Second-order perturbation theory made rigorous: a lower bound on the ¹P° energy of K¹⁵⁺

In K¹⁵⁺, N = 4 electrons move around a fixed nucleus of charge Z = 19. In atomic units their nonrelativistic Hamiltonian is H = Σ h_i + Σ 1/r_ij, with h = −½∇² − Z/r and the second sum over the 6 pairs. We bound E, the lowest energy with total spin S = 0, orbital angular momentum L = 1 and odd parity, in the continuum and not just in a basis set. H conserves those and the z components of S and L, so we fix them all. States and levels of H always mean those of this sector. Working is shown rounded, but the final bounds have been verified in interval arithmetic from the exact integrals. Bounds on E are rounded outwards, and the windows between them come from the printed numbers. Some other working uses unrounded values, so its last digits may not match, and a number printed as zero may only be small.

Shells and pairs
The levels of h are −Z²/2n², which is −180.5 for the K shell (1s) and −45.125 for the L shell (2s and 2p). Call everything orthogonal to them external, or X. There h ≥ −Z²/18 = −20.06. The lowest occupation of the shells is K²L², with a one-electron energy of −(5/4)Z² = −451.25. Its only ¹P° term comes from the configuration 1s² 2s 2p. Call it Φ. Here are the hydrogenic pair states ψ, with the mean number of pairs that Φ has in each. The last column is the squared norm of the part of ψ/r₁₂ in which both electrons are external.
pair | number | ⟨r₁₂⟩ | ⟨1/r₁₂⟩ | both external
1s² ¹S | 1 | 0.1151 | 11.88 | 69.2
1s2s ¹S | 1/2 | 0.3248 | 4.405 | 13.1
1s2s ³S | 3/2 | 0.3296 | 3.571 | 0.357
1s2p ¹P° | 1/2 | 0.2689 | 4.938 | 6.82
1s2p ³P° | 3/2 | 0.2832 | 4.289 | 1.58
2s2p ¹P° | 1 | 0.3540 | 3.637 | 4.63

The upper bound
Summed over the pairs, the repulsion is 11.88 + (1/2)·4.405 + (3/2)·3.571 + (1/2)·4.938 + (3/2)·4.289 + 3.637 = 31.97, so the hydrogenic state has the energy −419.28. With Z − q in place of Z in its orbitals, it has −(5/4)(Z² − q²) + 1.683(Z − q). That is least at q = 0.673, and gives E ≤ −419.84. Hydrogenic orbitals with the separate charges 18.7 for 1s, 17.7 for 2s and 17.1 for 2p, made orthogonal in order of n, give E ≤ −420.20.

Floors under the other states
Bazley's inequality says that 1/r₁₂ ≥ Π(Π r₁₂ Π)⁻¹Π for any projector Π on pair states. For each pair we may choose Π according to where the other electrons are, since that commutes with everything that acts on the pair. Take Π to project on the KK, KL or LL pair states, whichever makes the number of K electrons 2. The resulting Hamiltonian conserves the occupation of the shells. With two K electrons, each pair within the K and L shells keeps a repulsion of 1/⟨r₁₂⟩. All other pairs keep nothing.

In K²LX, the K and L electrons must have spin 1/2. Of such terms, 1s² 2s ²S keeps the least repulsion, 8.686 + (1/2)·3.079 + (3/2)·3.034 = 14.78. In the same way, each other occupation that occurs in the sector has a floor under its energy.
occupation | one-electron energy ≥ | lowest term | repulsion kept | floor
K²LX | −426.18 | 1s² 2s ²S | 14.78 | −411.40
K²X² | −401.11 | 1s² ¹S | 8.69 | −392.43
KL³ | −315.88 | – | 0 | −315.88
KL²X | −290.81 | – | 0 | −290.81
KLX² | −265.74 | – | 0 | −265.74
L⁴ | −180.50 | – | 0 | −180.50
L³X | −155.43 | – | 0 | −155.43
L²X² | −130.36 | – | 0 | −130.36
Of the remaining occupations that symmetry doesn't rule out, KX³ has the lowest floor, −240.67.
Φ itself keeps a repulsion of 24.76, for an energy of −426.49. So far, then, E ≥ −426.50.

Treating Φ exactly
We needn't give up any repulsion in Φ. Let μ = ⟨Φ|H|Φ⟩ = −419.28, and let R = (H − μ)Φ be the residual. Divide the states orthogonal to Φ into parts, such that H is at least the operator that equals μ + g_c on part c, and let w_c be the squared norm of R in that part. For a state aΦ + Σ χ_c, completing the square in each χ_c gives
⟨H − μ + x⟩ ≥ x|a|² + Σ [2 Re(a⟨χ_c|R⟩) + (x + g_c)|χ_c|²] ≥ [x − Σ w_c/(x + g_c)]|a|².
So E ≥ μ − x whenever every x + g_c is positive and x ≥ Σ w_c/(x + g_c). This is the Feshbach–Schur, or Löwdin, bound. Each gap g_c is a floor less μ.

Since Φ is an eigenstate of Σ h_i, R is just the part of (Σ 1/r_ij)Φ that is orthogonal to Φ. Its weight in KLX² is (1/2)·13.1 + (3/2)·0.357 + (1/2)·6.82 + (3/2)·1.58 = 12.9. Its weight in K²LX can be estimated from the spherical mean Y(r) of the potential that an outer electron feels from the others. The external part of Y times its orbital has a squared norm of ⟨Y²⟩ less the part within K and L, which is 161.8 − 134.9 = 26.9 for 2s and 175.7 − 151.4 = 24.2 for 2p. That adds up to 51.2 over the outer electrons, and with exchange and the other moves it is 39.6. Its whole squared norm is the variance σ² = 162, and the lowest gap is g = 7.87. Temple's inequality would give x = σ²/g = 20.6. Our inequality with a single part needs x(x + 7.87) = 162, or x = 9.39. But not all of R lies at the lowest floor. With one part for each occupation, x = 4.06:
part | weight w | gap g | w/(x + g)
K²LX | 39.6 | 7.87 | 3.32
K²X² | 4.63 | 26.85 | 0.15
KL³ | 6.43 | 103.4 | 0.06
KL²X | 26.1 | 128.5 | 0.20
KLX² | 12.9 | 153.5 | 0.08
L⁴ | 0.210 | 238.8 | 0.00
L³X | 3.17 | 263.8 | 0.01
L²X² | 69.2 | 288.9 | 0.24

Step 1
We can divide a part further by the hydrogenic shell n of its external electrons, counting the continuum as n = ∞. Beyond shell n, each has h ≥ −Z²/2(n + 1)². At each step we try separating the next shell wherever we can, as far as n = 4 for one external electron and n = 3 for two.

Fixing the angular momentum l of a lone external electron fixes the parity of the others and limits their L, which can rule out their lowest term. In each part of K²LX that isn't yet divided by l, we try separating the l with the most weight among those that would raise the floor.

The Hamiltonian H′ behind the floors discards D = H − H′ ≥ 0, whose mean in Φ is Δ = 31.97 − 24.76 = 7.21. With P = |Φ⟩⟨Φ|, our bound amounts to dropping (1 − P)D(1 − P). If we drop (1 − τP)D(1 − τP) instead, R is multiplied by τ, and Φ loses (1 − τ)²Δ. Writing s = Σ w_c/(x + g_c), the condition becomes x ≥ (1 − τ)²Δ + τ²s, which at the best τ is x ≥ sΔ/(s + Δ).

Of the seven divisions that we try, we list the best two.
try | x falls by
separate n = 3 in K²LX | 0.85
separate l = 0 in K²LX | 0.11
use the discarded repulsion | 1.30
So we use the discarded repulsion. Then x = 2.76, with s = 4.47.

Step 2
Of the seven divisions that we try, we list the best three.
try | x falls by
separate n = 3 in K²LX | 0.46
separate l = 0 in K²LX | 0.06
separate n = 3 in K²X² | 0.02
So we separate n = 3 in K²LX. Then x = 2.30, with:
part | weight w | gap g | w/(x + g)
K²LX with n = 3 for X | 11.8 | 7.87 | 1.16
K²LX with n ≥ 4 for X | 27.8 | 16.65 | 1.47

Step 3
The floors don't need any repulsion in Φ. So where Π would put a pair's electron back in the L shell to make K²L², we can instead project on pairs with that electron in shell n = 3. The largest eigenvalue of r₁₂ is under 13.62/Z with a K partner and 16.81/Z with an L partner, so that shell's floor in K²LX rises by 19(2/13.62 + 1/16.81) = 3.92. But Φ then keeps only its KK repulsion, so Δ grows to 23.29.

Of the eight divisions that we try, we list the best three.
try | x falls by
separate l = 0 in K²LX with n = 3 for X | 0.02
separate n = 4 in K²LX | 0.10
separate n = 3 in K²X² | 0.02
let the n = 3 electron of K²LX feel the repulsion | −0.36
So we separate n = 4 in K²LX. Then x = 2.20, with:
part | weight w | gap g | w/(x + g)
K²LX with n = 4 for X | 3.45 | 16.65 | 0.18
K²LX with n ≥ 5 for X | 24.3 | 20.71 | 1.06

Step 4
Of the eight divisions that we try, we list the best three.
try | x falls by
separate l = 0 in K²LX with n = 3 for X | 0.02
separate l = 0 in K²LX with n ≥ 5 for X | 0.01
separate n = 3 in K²X² | 0.02
let the n = 3 electron of K²LX feel the repulsion | −0.30
We keep a try only if it lowers x by at least 1.2%, before rounding. Here none does, so we stop.

The proof
Take x = 2.21. The lowest gap of any state is 7.87, so every x + g_c is positive, and Σ w_c/(x + g_c) = 11.832/10.084 + 3.4535/18.859 + 24.350/22.920 + 4.6319/29.063 + 6.4348/105.61 + 26.093/130.68 + 12.880/155.75 + 0.21039/240.99 + 3.1747/266.06 + 69.162/291.13 = 3.172. With Δ = 7.215, that makes sΔ/(s + Δ) = 2.203 ≤ x. So E ≥ μ − 2.21, with μ ≥ −419.28.

Result
−421.49 ≤ E ≤ −420.20. The window of 1.29 is 4.0% of the hydrogenic state's repulsion, where Bazley's inequality alone left 6.30. For comparison, we try the hydrogenic states of four other terms, each at its best q. Only 1s² 2s² with 1s² 2p² ¹S comes out below our window. It has a repulsion of 1.559Z, so with q = 0.624 its energy is at most −422.11. That proves that the lowest ¹P° state lies at least 0.62 above the lowest ¹S state.